Consistent marginals for the spin-(1, ½) XXZ chain with single-ion anisotropy

Each cell n ∈ ℤ has spins aₙ and bₙ of lengths 1 and ½ (ħ = 1), and

H = Σₙ [aˣₙbˣₙ + aʸₙbʸₙ + bˣₙaˣₙ₊₁ + bʸₙaʸₙ₊₁ + 0.5 (aᶻₙbᶻₙ + bᶻₙaᶻₙ₊₁) − 0.5 (aᶻₙ)²].

Bound the ground-state energy per cell, e, by requiring a cluster's density matrix to look translation invariant.

Gaps and percentages come from the printed, rounded numbers, unless stated otherwise.

On the consecutive sites a₁, b₁, a₂, b₂, a₃ (written a₁…a₃), sharing each term equally among its copies gives

K = (1/2) (aˣ₁bˣ₁ + aʸ₁bʸ₁ + aˣ₂bˣ₂ + aʸ₂bʸ₂ + bˣ₁aˣ₂ + bʸ₁aʸ₂ + bˣ₂aˣ₃ + bʸ₂aʸ₃) + (1/4) (aᶻ₁bᶻ₁ + aᶻ₂bᶻ₂ + bᶻ₁aᶻ₂ + bᶻ₂aᶻ₃) − (1/6) [(aᶻ₁)² + (aᶻ₂)² + (aᶻ₃)²],

whose translates add up to H. The lowest sectors of K begin at −1.586 for total Sᶻ = 0 (26 states), −1.581 for ±1 (22) and −1.59572 for ±2 (13). So e ≥ −1.5958 (bounds are verified and rounded outwards). Averaged over translations, the true state has the same reduced density matrix (marginal) on a₁b₁a₂ and a₂b₂a₃, and minimizing ⟨K⟩ under that condition raises the bound to −1.5825. To see what matters, each row below requires one more operator to have the same mean on all its copies in the cluster. Each was picked for its gain and simplicity, from up to 13 tried at that step. Any last rows that gained almost nothing are left out.

operator | copies' means in the previous optimal density matrix | e ≥ | part of the full gain so far | lost if only this row is dropped (from unrounded values)
(aᶻₙ)² | 0.86, 0.78, 0.86 | −1.5887 | 53% | 82%
aˣₙbˣₙ + aʸₙbʸₙ | −0.49, −0.41 | −1.5848 | 83% | 26%
bᶻₙaᶻₙ₊₁ | −0.246, −0.235 | −1.5843 | 86% | 6%
{aₙ·aₙ₊₁, aₙ₊₁·bₙ} (anticommutator) | −1.346, −1.397 | −1.5836 | 92% | 6%

The multipliers of these conditions add terms that cancel between translates. Rounded, they give the certificate

K′ = 0.32 (aˣ₁bˣ₁ + aʸ₁bʸ₁) + 0.68 (aˣ₂bˣ₂ + aʸ₂bʸ₂) + 0.5 (bˣ₁aˣ₂ + bʸ₁aʸ₂) + 0.5 (bˣ₂aˣ₃ + bʸ₂aʸ₃) + 0.25 aᶻ₁bᶻ₁ + 0.25 aᶻ₂bᶻ₂ + 0.14 bᶻ₁aᶻ₂ + 0.36 bᶻ₂aᶻ₃ − 0.06 (aᶻ₁)² − 0.35 (aᶻ₂)² − 0.09 (aᶻ₃)² + 0.03 {a₁·a₂, a₂·b₁} − 0.03 {a₂·a₃, a₃·b₂}.

The lowest sectors of K′ begin at −1.583 for total Sᶻ = 0, −1.58347 for ±1 and −1.58361 for ±2. So e ≥ −1.5837. The last row's −1.5836 uses the multipliers before rounding, and the full −1.5825 uses all the conditions, in separate certificates.

Matrix-product states of bond dimension χ give e ≤ −1.5613 (χ = 2), −1.5665 (χ = 4), −1.5667 (χ = 8) and −1.5668 (χ = 16 to 32). The best product state found has −1.2808, so the correlation energy is about 0.2860. The table's three lower bounds impose no condition, equal means for the terms of H, and equal marginals. The gap from the third to −1.5668 is given relative to the correlation energy.

best cluster tried of each length | states | no condition | terms of H | marginals | gap | time
a₁b₁a₂ | 18 | −1.619 | −1.619 | −1.619 | 18% | 0.04 s
a₁…b₂ | 36 | −1.748 | −1.609 | −1.609 | 15% | 0.05 s
a₁…a₃ | 108 | −1.5958 | −1.584 | −1.5825 | 5.5% | 0.1 s
a₁…b₃ | 216 | −1.670 | −1.5834 | −1.5737 | 2.4% | 0.2 s
a₁…a₄ | 648 | −1.587 | −1.5756 | −1.5689 | 0.73% | 1 s

Hence −1.5689 ≤ e ≤ −1.5668. The lower bound comes from the marginals on a₁…a₄, by a separate certificate that is not printed. On a₁…a₄, operators outside H close 76% of the gap left at −1.5756.

uncertified mean | optimum on 5 spins | on 7 | trial state
aˣₙbˣₙ + aʸₙbʸₙ | −0.502 | −0.559 | −0.537
bˣₙaˣₙ₊₁ + bʸₙaʸₙ₊₁ | −0.502 | −0.559 | −0.537
aᶻₙbᶻₙ | −0.225 | −0.156 | −0.178
bᶻₙaᶻₙ₊₁ | −0.225 | −0.156 | −0.178
(aᶻₙ)² | 0.709 | 0.590 | 0.631
{aₙ·aₙ₊₁, aₙ₊₁·bₙ} | −1.376 | −1.344 | −1.323

The optimum has entropy 2.17 bits on a₁…a₃ but 2.23 on a₁b₁a₂, a drop that no translation-invariant state can have. On a₁…a₄ the drop is 0.91 bits.

With coefficient g on O = (aᶻₙ)², equal marginals within a₁…b₃ and freshly optimized trial states with χ ≤ 16 give:

g | e ≥ | e ≤ | product state | gap | ⟨O⟩ at the optimum | in the trial state
−0.25 | −1.433 | −1.419 | −1.133 | 4.9% | 0.521 | 0.556
−0.5 | −1.5737 | −1.5668 | −1.2808 | 2.4% | 0.771 | 0.631
−0.75 | −1.7707 | −1.7624 | −1.4430 | 2.6% | 0.804 | 0.815
−1 | −1.9753 | −1.9693 | −1.6180 | 1.7% | 0.832 | 0.839
−1.5 | −2.4022 | −2.3989 | −2.0000 | 0.83% | 0.873 | 0.877